Boundary terms in a cluster bound for the t–J model on the square-octagon lattice at n = 1/2

Spin-½ electrons move on an infinite two-dimensional lattice with sites A, B, C and D in each cell, and the operators c are projected so that no site is doubly occupied. Each cell's bonds, with the far end's cell offset in brackets, are of two types:
  α (in squares): A–B, A–D, B–C, C–D, with t = 1, J = 0.2
  β (between squares): A–C(1,0), B–D(0,1), with t = 1.5, J = 0.45
Each site has three bonds.

  H = Σ_bonds [−t T_ij + J(S_i·S_j − (1/4) n_i n_j)],

with T_ij = Σ_σ (c†_iσ c_jσ + h.c.), n_i = n_i↑ + n_i↓ and S_i the spin at i. There are n = 1/2 electrons per site, or 2 per cell, and e is the ground-state energy per site.

Take the cluster A00 B00 C00 D00 D01 C10, with sites numbered 1 to 6 in that order. Sites are named by position, so B10 is site B of cell (1,0). Which equalities between the means of equivalent operators raise its lower bound on e most, once the weights of H's own terms are optimized?

Bounds are rounded outwards (lower ones down, upper ones up). Gaps and percentages come from the printed numbers.

Averaging a ground state over the lattice's symmetries keeps its energy and gives equivalent terms equal means. All sites are equivalent. So if a cluster operator h has the same total coefficient, for each type of term, as one cell of H − μ Σ n_i, then 4e − 2μ = ⟨h⟩, which is at least the lowest level λ of h over all sectors of particle number and Sᶻ. Each bound has its own best μ, and a cluster's means refer to a mixture of the lowest states of h with the right density. The cluster has the bonds α 12 14 23 34, β 16 25. Equal weights give
  h = −(T_12 + T_14 + T_23 + T_34) − 1.5(T_16 + T_25) + 0.2(S_1·S_2 + S_1·S_4 + S_2·S_3 + S_3·S_4) − 0.05(n_1 n_2 + n_1 n_4 + n_2 n_3 + n_3 n_4) + 0.45(S_1·S_6 + S_2·S_5) − 0.1125(n_1 n_6 + n_2 n_5) − μ[(2/3)(n_1 + n_2 + n_3 + n_4 + n_5 + n_6)],
and e ≥ −1.1794 at μ ≈ 0.00. The largest sector has 90 states. Some of the means that should agree are (uncertified)
  T_12 0.341, T_14 0.445, T_34 0.820;
  S_1·S_2 0.013, S_1·S_4 −0.114, S_3·S_4 −0.029;
  n_1 n_2 0.234, n_1 n_4 0.201, n_3 n_4 0.060;
  n_1 0.508, n_3 0.476, n_5 0.517.
The optimized weights, at μ = −0.2, round to
  h = −1.87 T_12 − 1.83(T_14 + T_23)/2 − 0.3 T_34 − 3(T_16 + T_25)/2 + 0.92 S_1·S_2 − 0.07(S_1·S_4 + S_2·S_3)/2 − 0.05 S_3·S_4 + 0.9(S_1·S_6 + S_2·S_5)/2 + 0.11 n_1 n_2 + 0.13(n_1 n_4 + n_2 n_3)/2 − 0.44 n_3 n_4 − 0.225(n_1 n_6 + n_2 n_5)/2 + 0.36(n_1 + n_2)/2 + 0.05(n_3 + n_4)/2 + 0.39(n_5 + n_6)/2.
With 0, 1, 2, … electrons the lowest levels are about 0.00, −2.78, −3.987, −3.988, −3.987, −3.08, −0.55. The proved minimum gives e ≥ [−3.9880 − 0.2 × 2]/4 = −1.0970. A separate certificate, not shown, has less rounded coefficients, and its own minimum over all particle numbers gives −1.0967.

Upper bounds come from trial states. Uncorrelated sites, filled at random, have energy −17/640. A Fermi sea with one fixed spin direction on each site (a net spin of 0.25 per site) gives e ≤ −0.9098. Separate strips holding 8/9 of the bonds, in matrix-product states of bond dimension 120, give e ≤ −0.9300. A gap is the distance from a lower bound to −0.9300, relative to the energy −17/640 + 0.9300 ≈ 0.9034 gained over the uncorrelated sites.

If operators F and G are equivalent in the lattice, a multiple of F − G may be added to h, and the best one forces ⟨F⟩ = ⟨G⟩. Below, operators are averaged over the permutations generated by (1 2)(3 4)(5 6). We write S_ij = ½ c†_i σ c_j + h.c. (σ being the Pauli matrices). For the five types of operator whose means disagree most, among simple ones on up to three orbitals, imposing just the most violated relation gives
  T_35 − T_15, with mean 0.082: e ≥ −1.0931;
  n_1 T_46 − n_1 T_26, with mean 0.062: e ≥ −1.0928;
  S_5·S_14 − S_5·S_34, with mean 0.052: e ≥ −1.0940;
  S_1·S_5 − S_3·S_5, with mean 0.043: e ≥ −1.0947;
  S_1·S_25 − S_3·S_25, with mean 0.040: e ≥ −1.0943.
Each step below makes such trials and keeps the best, reoptimizing all coefficients. An arrow is a translation, and ~ another symmetry.
step | F | G | their sites | ⟨F⟩, ⟨G⟩ before | both after | lower bound | its rise as a share of the starting gap
1 | n_1 T_46 | n_1 T_26 | A00 D00 C10 ~ A00 B00 C10 | 0.108, 0.046 | 0.066 | −1.0928 | 2.3%
2 | S_3·S_12 | S_1·S_34 | C00 A00 B00 ~ A00 C00 D00 | −0.090, −0.108 | −0.095 | −1.0911 | 1.0%
3 | S_3·S_24 | S_1·S_24 | C00 B00 D00 ~ A00 B00 D00 | −0.077, −0.102 | −0.092 | −1.0893 | 1.1%
4 | n_3 T_46 | n_3 T_26 | C00 D00 C10 ~ C00 B00 C10 | 0.177, 0.141 | 0.157 | −1.0874 | 1.1%
5 | S_1·S_26 | S_1·S_46 | A00 B00 C10 ~ A00 D00 C10 | −0.127, −0.137 | −0.127 | −1.0865 | 0.5%
6 | T_35 | T_15 | C00 D01 ~ A00 D01 | 0.267, 0.258 | 0.265 | −1.0862 | 0.2%
7 | n_3 S_4·S_5 | n_1 S_4·S_5 | C00 D00 D01 ~ A00 D00 D01 | 0.009, 0.002 | −0.006 | −1.0858 | 0.2%
8 | S_5·S_14 | S_5·S_34 | D01 A00 D00 ~ D01 C00 D00 | −0.034, −0.043 | −0.036 | −1.0856 | 0.1%
9 | n_1 T_35 | n_3 T_15 | A00 C00 D01 ~ C00 A00 D01 | 0.129, 0.119 | 0.130 | −1.0854 | 0.1%
10 | n_3 T_45 | n_1 T_45 | C00 D00 D01 ~ A00 D00 D01 | −0.001, −0.010 | −0.004 | −1.0853 | 0.1%
11 | S_3·S_25 | S_1·S_25 | C00 B00 D01 ~ A00 B00 D01 | −0.113, −0.123 | −0.124 | −1.0850 | 0.2%
12 | n_3 S_1·S_5 | n_1 S_3·S_5 | C00 A00 D01 ~ A00 C00 D01 | −0.027, −0.033 | −0.030 | −1.0846 | 0.2%

At step 2 the largest mismatch, 0.025 between S_5·S_14 and S_5·S_34, would have gained 0.0007, against 0.0017 for the one kept.

Optimizing the weights of H's terms imposes 8 relations and gives −1.0967. Whole families add to that:
family | more relations | lower bound | share of that gap closed
+ S_k·S_ij | 11 | −1.0864 | 6.2%
+ n_k S_i·S_j | 11 | −1.0908 | 3.5%
+ n_k T_ij | 11 | −1.0923 | 2.6%
+ T_ij | 1 | −1.0931 | 2.2%
+ S_i·S_j | 1 | −1.0947 | 1.2%
+ n_i n_j | 1 | −1.0955 | 0.7%
+ n_k n_i n_j | 3 | −1.0956 | 0.7%
+ the families on up to two orbitals together | 3 | −1.0921 | 2.8%
+ the families on up to three orbitals together | 39 | −1.0827 | 8.4%
The single families' largest mismatches at the optimized weights are S_5·S_14 −0.021 against S_5·S_34 −0.073; n_3 S_1·S_5 −0.015 against n_1 S_3·S_5 −0.038; n_1 T_46 0.108 against n_1 T_26 0.046; T_35 0.330 against T_15 0.248; S_1·S_5 −0.044 against S_3·S_5 −0.087; n_1 n_5 0.243 against n_3 n_5 0.229; n_1 n_2 n_5 0.034 against n_1 n_4 n_6 0.025.
The last row took 0.6 s from a warm start, and the twelve chosen relations reach 86% of its gain over their starting point.

The gap 0.1527 of the best bound splits among the terms of H by the difference of their uncertified means:
term | coefficient per site | mean in the bound | in the best trial state | part of the gap
T_ij on α bonds | −1 | 0.5138 | 0.3196 | 0.1942
S_i·S_j on α bonds | 0.2 | −0.0717 | −0.0504 | 0.0043
n_i n_j on α bonds | −0.05 | 0.1936 | 0.2239 | −0.0015
T_ij on β bonds | −0.75 | 0.7030 | 0.7682 | −0.0489
S_i·S_j on β bonds | 0.225 | −0.0448 | −0.0321 | 0.0029
n_i n_j on β bonds | −9/160 | 0.1345 | 0.1058 | 0.0016
These approximate parts add up to 0.1526.

Result: −1.0827 ≤ e ≤ −0.9300, a gap of 17%. The lower bound comes from adding the families on up to three orbitals together, by a separate certificate that is not shown. The best mean-field energy found, −0.9098, is too high by 0.0202 to 0.1729.